The C1–C2 π bond order in 2-chloroaniline from density matrices under an energy cap

2-Chloroaniline, C₆H₆ClN, is the planar ring C(NH₂)–C(Cl)–CH–CH–CH–CH, numbered 1 to 6 in that order, with N7 on C1 and Cl8 on C2. The ring atoms lie on a circle in the yz plane, with z pointing from its centre to C1 and numbers increasing from +z towards +y, and outside bonds are radial (120° angles within substituents). It has C1–C2 = 1.41, C2–C3 = 1.39, C3–C4 = 1.40, C4–C5 = 1.40, C5–C6 = 1.39, C6–C1 = 1.41, C1–N7 = 1.37, C2–Cl8 = 1.75, N–H = 1.01 and C–H = 1.09 Å. Ĥ is the Coulomb Hamiltonian of 10 π electrons (56 more are frozen) in 8 orbitals: π₁² π₂² π₃² π₄² π₅² of Hartree–Fock (RHF) in cc-pVDZ, and the 3 virtual π combinations closest to the STO-3G space. Its rounded integrals define a finite-basis problem, not the continuum one. Energies are in mEh, with totals counted from E(RHF) = −744.674 Eh. The Fock levels are π₁ −560 (23% on C1), π₂ −477 (61% on Cl8), π₃ −447 (29% on N7), π₄ −337 (26% on C6), π₅ −288 (27% on C4), π₆ 229 (28% on C5), π₇ 249 (36% on C1) and π₈ 460. Percentages are uncertified weights of orbitals on atoms and, below, of vectors in excitations i → a of the RHF determinant (only the largest are listed).

ψ is the lowest of 1176 ¹A′ states (in Cs), and A is the C1–C2 π bond order, ½(u†v + v†u) summed over spin, for their atomic p_x orbitals u and v. Operators are projected on these states. Atomic orbitals are the valence STO-3G functions, projected on the active orbitals and Löwdin-orthogonalized. Enclose ⟨A⟩ in ψ by semidefinite programs over the 1108 elements of the one- and two-electron density matrices, given the electron number N, the spin S and an upper bound U on the energy. Bounds are rounded outwards. Widths are taken from the printed bounds; other table entries, intermediate steps and diagnostics use unrounded values.

The one-electron matrix of A has the rounded eigenvalues −0.5, 0 (×6), 0.5. Filling the unrounded ones from either end with 5 pairs gives A₋ = −1 ≤ A ≤ A₊ = 1. Shell by shell, RHF gives 2×0.2188 (π₁) − 2×0.0503 (π₂) − 2×0.0105 (π₃) − 2×0.0053 (π₄) + 2×0.1461 (π₅) ≈ 0.60. Every state has ⟨O†O⟩ ≥ 0 for O ~ aa (D), a†a† (Q) and a†a (G), and ⟨O†O + OO†⟩ ≥ 0 for aaa (T1). For O ~ a†a that keep its spin and spatial symmetry, the eigenstate ψ also obeys 28 Brillouin equations ⟨[Ĥ, O]⟩ = 0 (B) and, being the lowest, stability, ⟨[O†, [Ĥ, O]]⟩ ≥ 0 (St). So ⟨A⟩ lies between the extremes of A over all density matrices that pass these tests and have ⟨Ĥ⟩ ≤ U; no gap is needed. With U = −64.51, from full CI, verified dual solutions give these intervals, whose widths are in units of 0.0249, the distance from RHF's 0.5974 to the uncertified true 0.5725:
conditions | largest block | seconds | energy ≥ | ⟨A⟩ | width
D and occupations ≤ 2 | 36 | 1.1 | −3216 | [A₋, A₊] | 80
DQ | 36 | 1.4 | −283 | [−0.30, 0.90] | 48
DQG | 64 | 3.0 | −76 | [0.41, 0.71] | 12
DQG + B | 64 | 3.6 | −76 | [0.48, 0.64] | 6.4
DQG + T1 | 168 | 7.1 | −67.1 | [0.49, 0.64] | 6.0
DQG + T1 + B | 168 | 7.2 | −67.1 | [0.532, 0.606] | 3.0

B removes 47% of the DQG width. It cannot raise the energy bound, since the relaxed set is closed under orbital rotations. T1 takes the distance from that bound to U from 11.49 to 2.59, for which a square-root law predicts a width of 0.3×√(2.59/11.49) ≈ 0.14; it is 0.15. Keeping occupations between 0 and 2, DQG + B gives [0.46, 0.65] without D, [0.44, 0.65] without Q and [−0.25, 0.81] without G.

On states of this N and S, with the squares O†O sorted by O's spin, the DQG certificates read, with rounded multipliers, A − 0.41 ⪰ 0.00716(U − Ĥ) + squares, whose mean in ψ includes 35% from singlet G, 25% from triplet G and 15% from triplet Q; and 0.71 − A ⪰ 0.00575(U − Ĥ) + squares, whose mean in ψ includes 30% from singlet G, 27% from triplet G and 19% from triplet Q. DQG's extreme one-electron density matrices (uncertified) differ most in:
element | of A | at the minimum | in ψ | at the maximum
π₄–π₇ | 0.129 | −0.140 | −0.001 | 0.133
π₅–π₆ | 0.081 | −0.128 | −0.003 | 0.123
π₁–π₆ | 0.105 | −0.070 | −0.004 | 0.059
π₅–π₇ | 0.081 | −0.035 | 0.027 | 0.083
The minimum has |⟨[Ĥ, O]⟩| = 71 for the rotation of π₄ into π₇, and a violated doublet T1 condition, led by a(π₄) a(π₄) a(π₈). The maximum has |⟨[Ĥ, O]⟩| = 69 for the rotation of π₄ into π₇, and a violated doublet T1 condition, led by a(π₄) a(π₄) a(π₆).

Looser caps give these intervals, beside the extremes over genuine states under the same cap:
cap U | all ¹A′ states (uncertified) | DQG | DQG + B | DQG + B + St
none | – | [A₋, A₊] | [−1.00, 1.00] | [−0.14, 0.89]
0 (RHF) | [0.18, 0.87] | [0.14, 0.88] | [0.30, 0.74] | [0.30, 0.74]
−60.7 (CISD) | [0.48, 0.66] | [0.38, 0.73] | [0.47, 0.65] | [0.47, 0.65]
−64.51 (full CI) | [0.5681, 0.5768] | [0.41, 0.71] | [0.48, 0.64] | [0.48, 0.64]

Under the RHF cap, DQG + B gives a narrower interval than perfect knowledge of which density matrices belong to states would. With no cap, B and St leave 52% of DQG's interval, and B alone 100%.